Three quarks of masses 3/2, 2 and 5 with a Coulomb strength of 0.1

In the 3D continuum (ħ = 1), with no exchange symmetry imposed, H = p₁²/3 + p₂²/4 + p₃²/10 + Σ (rᵢⱼ − 1/(10rᵢⱼ)). Bound the lowest energy E at zero total momentum.

Final and intermediate bounds are rounded outwards (lower ones down, upper ones up), with their coefficients rounded in the safe direction. Gaps come from the printed numbers.

1. Sharing the kinetic energy. Each of these momenta is conjugate to its pair's separation, and is squared using p₁ + p₂ + p₃ = 0:
k₁₂ = 0.55p₁ − 0.45p₂, k₁₂² = 0.55p₁² + 0.45p₂² − 0.2475p₃²
k₁₃ = 2p₁/3 − p₃/3, k₁₃² = 2p₁²/3 − 2p₂²/9 + p₃²/3
k₂₃ = 0.6p₂ − 0.4p₃, k₂₃² = −0.24p₁² + 0.6p₂² + 0.4p₃²
The kinetic energy is at least 0.37k₁₂² + 0.282k₁₃² + 0.243k₂₃², term by term:
p₁²: 0.55·0.37 + (2/3)·0.282 − 0.24·0.243 ≤ 1/3
p₂²: 0.45·0.37 − (2/9)·0.282 + 0.6·0.243 ≤ 1/4
p₃²: −0.2475·0.37 + (1/3)·0.282 + 0.4·0.243 ≤ 0.1

2. The pairs. H is at least the sum of three pair Hamiltonians, each its ak² plus its potential. If φu > 0 and Q = r(h − ε)(φu)/φ ≥ 0, then h ≥ ε, by Barta's inequality. The polynomial u is the series solution of Q = 0, cut off and rounded down.
As 0.37 ≥ 1/2.71, pair 12 is at least h/2.71, with h = −∇² − 0.271/r + 2.71r.
ε = 4.09, φ = exp(−2.7r): Q = −ru″ − (2 − 5.4r)u′ + (5.129 − 11.38r + 2.71r²)u.
Then u = 1 + 2.56r + 2.59r² + 1.23r³ gives Q ≥ 0.009 + 0.03424r + 0.07331r² + 3.698r³ − 6.979r⁴ + 3.333r⁵ ≥ 0, as 6.979² ≤ 4·3.698·3.333.
As 0.282 ≥ 1/3.55, pair 13 is at least h/3.55, with h = −∇² − 0.355/r + 3.55r.
ε = 4.82, φ = exp(−3r): Q = −ru″ − (2 − 6r)u′ + (5.645 − 13.82r + 3.55r²)u.
Then u = 1 + 2.82r + 3.16r² + 1.69r³ gives Q ≥ 0.005 + 0.0589r + 0.0558r² + 6.299r³ − 12.14r⁴ + 5.999r⁵ ≥ 0, as 12.14² ≤ 4·6.299·5.999.
As 0.243 ≥ 1/4.12, pair 23 is at least h/4.12, with h = −∇² − 0.412/r + 4.12r.
ε = 5.27, φ = exp(−3.1r): Q = −ru″ − (2 − 6.2r)u′ + (5.788 − 14.88r + 4.12r²)u.
Then u = 1 + 2.89r + 3.29r² + 1.74r³ gives Q ≥ 0.008 + 0.02532r + 0.07532r² + 5.386r³ − 12.34r⁴ + 7.168r⁵ ≥ 0, as 12.34² ≤ 4·5.386·7.168.
So E ≥ 4.09/2.71 + 4.82/3.55 + 5.27/4.12 ≥ 4.146.

3. A Gaussian. Take ψ = exp(−(2r₁₂² + 3r₁₃² + 4r₂₃²)/2), and read its coefficients as conductances, with Laplacian
L = [5, −2, −3; −2, 6, −4; −3, −4, 7].
With node 3 grounded, its inverse is [6, 2; 2, 5]/26.
The resistances Rᵢⱼ are 7 (12), 6 (13) and 5 (23), over 26. Each component of rᵢⱼ has the variance Rᵢⱼ/2, so ⟨r⟩ = 2√(R/π) and ⟨1/r⟩ = 2/√(πR), while ⟨pᵢ²⟩ = 3Lᵢᵢ/2. The kinetic energy is (3/4)(5/(3/2) + 6/2 + 7/5) = 5.8, Σ⟨1/r⟩ = 2√(26/π)·(1/√7 + 1/√6 + 1/√5) ≥ 7.0966, and Σ⟨r⟩ = 2(√7 + √6 + √5)/√(26π) ≤ 1.6224.

4. The upper bound. Stretching that state by t gives ⟨H⟩ ≤ 5.8/t² + 1.6224t − 0.70966/t. At t = 1.85, E ≤ 4.313.

Result: 4.146 ≤ E ≤ 4.313. The gap is 9.9% of the trial state's kinetic energy, 5.8/1.85² ≈ 1.69. Exact pair levels, which guided each ε, would give 4.281, and a basis of Gaussians gives 4.293 (both uncertified).

Second case. With no exchange symmetry imposed, H = p₁²/3 + p₂²/4 + p₃²/10 + Σ (rᵢⱼ − 1/(4rᵢⱼ)).

1. Sharing the kinetic energy.
k₁₂ = 0.55p₁ − 0.45p₂, k₁₂² = 0.55p₁² + 0.45p₂² − 0.2475p₃²
k₁₃ = 2p₁/3 − p₃/3, k₁₃² = 2p₁²/3 − 2p₂²/9 + p₃²/3
k₂₃ = 2p₂/3 − p₃/3, k₂₃² = −2p₁²/9 + 2p₂²/3 + p₃²/3
The kinetic energy is at least 0.338k₁₂² + 0.303k₁₃² + 0.247k₂₃², term by term:
p₁²: 0.55·0.338 + (2/3)·0.303 − (2/9)·0.247 ≤ 1/3
p₂²: 0.45·0.338 − (2/9)·0.303 + (2/3)·0.247 ≤ 1/4
p₃²: −0.2475·0.338 + (1/3)·0.303 + (1/3)·0.247 ≤ 0.1

2. The pairs.
As 0.338 ≥ 1/2.96, pair 12 is at least h/2.96, with h = −∇² − 0.74/r + 2.96r.
ε = 3.78, φ = exp(−2.9r): Q = −ru″ − (2 − 5.8r)u′ + (5.06 − 12.19r + 2.96r²)u.
Then u = 1 + 2.53r + 2.547r² + 1.212r³ gives Q ≥ 0.0038r + 0.00832r² + 3.6623r³ − 7.2352r⁴ + 3.5875r⁵ ≥ 0, as 7.2352² ≤ 4·3.6623·3.5875.
As 0.303 ≥ 1/3.31, pair 13 is at least h/3.31, with h = −∇² − 0.8275/r + 3.31r.
ε = 3.98, φ = exp(−3r): Q = −ru″ − (2 − 6r)u′ + (5.1725 − 12.98r + 3.31r²)u.
Then u = 1 + 2.586r + 2.652r² + 1.273r³ gives Q ≥ 0.0005 + 0.000085r + 0.00919r² + 3.6352r³ − 7.7455r⁴ + 4.2136r⁵ ≥ 0, as 7.7455² ≤ 4·3.6352·4.2136.
As 0.247 ≥ 1/4.05, pair 23 is at least h/4.05, with h = −∇² − 1.0125/r + 4.05r.
ε = 4.36, φ = exp(−3.3r): Q = −ru″ − (2 − 6.6r)u′ + (5.5875 − 15.25r + 4.05r²)u.
Then u = 1 + 2.79r + 3.12r² + 1.67r³ gives Q ≥ 0.0075 + 0.03312r + 0.0795r² + 6.116r³ − 12.84r⁴ + 6.763r⁵ ≥ 0, as 12.84² ≤ 4·6.116·6.763.
So E ≥ 3.78/2.96 + 3.98/3.31 + 4.36/4.05 ≥ 3.555.

3. A Gaussian. As in the last case.

4. The upper bound. Stretching that state by t gives ⟨H⟩ ≤ 5.8/t² + 1.6224t − 1.7741/t. At t = 1.74, E ≤ 3.720.

Result: 3.555 ≤ E ≤ 3.720. The gap is 8.6% of the trial state's kinetic energy, 5.8/1.74² ≈ 1.92. Exact pair levels would give 3.656, and a basis of Gaussians gives 3.680 (both uncertified).